Exactly solvable pieces for the SU(3) Heisenberg model on the Cairo pentagonal lattice, J = (1, 1)

SU(3) spins, each with three colours, sit on the infinite Cairo pentagonal lattice (the dual of the tiling 3².4.3.4). Its 2D cell has six sites (A1, A2, B1 to B4), and B2(0,−1) is B2 shifted by (0,−1) cells. Each cell's ten bonds form two symmetry classes:
class 1, J₁ = 1: A1–B1, A1–B2(0,−1), A1–B3, A1–B4, A2–B1(1,0), A2–B2, A2–B3, A2–B4(1,1) (making a connected net)
class 2, J₂ = 1: B1–B2, B3–B4(1,0) (making dimers)
H = Σ J Pᵢⱼ counts each bond once, and Pᵢⱼ swaps two sites' colours. Bound the ground-state energy per site, e.

Decimal bounds are rounded outwards (lower ones down, upper ones up). Gaps and percentages come from the printed numbers.

Let pₖ be the mean of ⟨P⟩ over class k. The classes have 4/3 and 1/3 bonds per site, so e = (4/3)p₁ + (1/3)p₂. An operator inequality on a small piece, averaged over its symmetry copies, constrains p₁ and p₂ in any state. Minimizing e under such constraints gives a lower bound. A piece's sites are numbered as listed. The sum C of all swaps within a set equals Σ (column − row) over the boxes of its Young diagram, which has at most three rows, and subsets' diagrams combine by the Littlewood–Richardson rule. Diagrams are given by row lengths, in the order of the C terms.

Single bonds allow −1 ≤ p₁, p₂ ≤ 1, so e ≥ −5/3, with the optimum p = (−1, −1).

Stars.
(a) On the three-arm star {B1, A1, B2, A2(−1,0)}, P₁₂+P₁₃+P₁₄ = C(1…4) − C(2…4) has minimum −2, at [2,1,1] [2,1] (C = −2, 0), and next −1, at [3,1] [3] (C = 2, 3). Its bonds 1–2, 1–4 (class 1) and 1–3 (class 2) give 2p₁ + p₂ ≥ −2, which the last optimum's −3 violates.
(b) On the four-arm star {A1, B1, B3, B4, B2(0,−1)}, P₁₂+P₁₃+P₁₄+P₁₅ = C(1…5) − C(2…5) has minimum −2, at [2,2,1] [2,2] (C = −2, 0) and [3,1,1] [3,1] (C = 0, 2), and next −1, at [4,1] [4] (C = 5, 6). Its four bonds of class 1 give 4p₁ ≥ −2, which the last optimum's −4 violates.
By (a) and (b), e = (1/3)(2p₁ + p₂) + (1/6)(4p₁) ≥ −2/3 − 1/3 = −1, now at p = (−1/2, −1).

Trial states give upper bounds.
A group of n sites, antisymmetrized in n colours, has P = −1 inside. Between groups of n and m sites with s colours in common, ⟨P⟩ = s/(nm).
Colour {A1, B4} with 1,2, {A2, B3} with 1,3 and {B1, B2} with 2,3, and repeat in every cell. Then p₁ = (2 × (−1) + 6 × 1/4)/8 = −1/16 and p₂ = (−1 + 1/4)/2 = −3/8, so e ≤ −5/24 < −0.2083.
Colour {A1, B3, B4} with 1,2,3 and {A2, B1(1,0), B2(1,0)} with 1,2,3, and repeat in every cell. Then p₁ = (3 × (−1) + 5 × 1/3)/8 = −1/6 and p₂ = (−1 + 1/3)/2 = −1/3, so e ≤ −1/3 < −0.3333.
Random colours have e = 5/9, and the second state gains 8/9 on that.

Each row keeps the pieces above it, except in the last column. Gaps run from the exact fractions above to the −1/3 of the second state, relative to that gain.
pieces added | inequalities kept for these pieces (the strongest for each left side) | e ≥ | gap | e ≥ from these and single bonds
single bonds | 4 | −1.6667 | 150% | −1.6667
stars | 3 | −1.0000 | 75% | −1.0000
Of the inequalities kept in all rows together, one isn't printed above, as no bound in the table needs it.

So −1.0000 ≤ e ≤ −0.3333. The second state leaves slack 4/3 in (a) and 4/3 in (b). Multiplied by 1/3 and 1/6, that is 67% and 33% of the gap of 2/3. With e ≤ −1/3, the inequalities above force −0.500 ≤ p₁ ≤ 0.000.

With unweighted pieces alone, the bound depends on the number of colours as follows:
colours | inequalities that decide | e ≥
2 | 2p₁ + p₂ ≥ −1 (three-arm star); 4p₁ ≥ −1 (four-arm star) | −1/2
3 | 2p₁ + p₂ ≥ −2 (three-arm star); 4p₁ ≥ −2 (four-arm star) | −1
4 | p₂ ≥ −1 (bond); 4p₁ ≥ −3 (four-arm star) | −4/3
5, 6 or 8 | p₁ ≥ −1 (bond); p₂ ≥ −1 (bond) | −5/3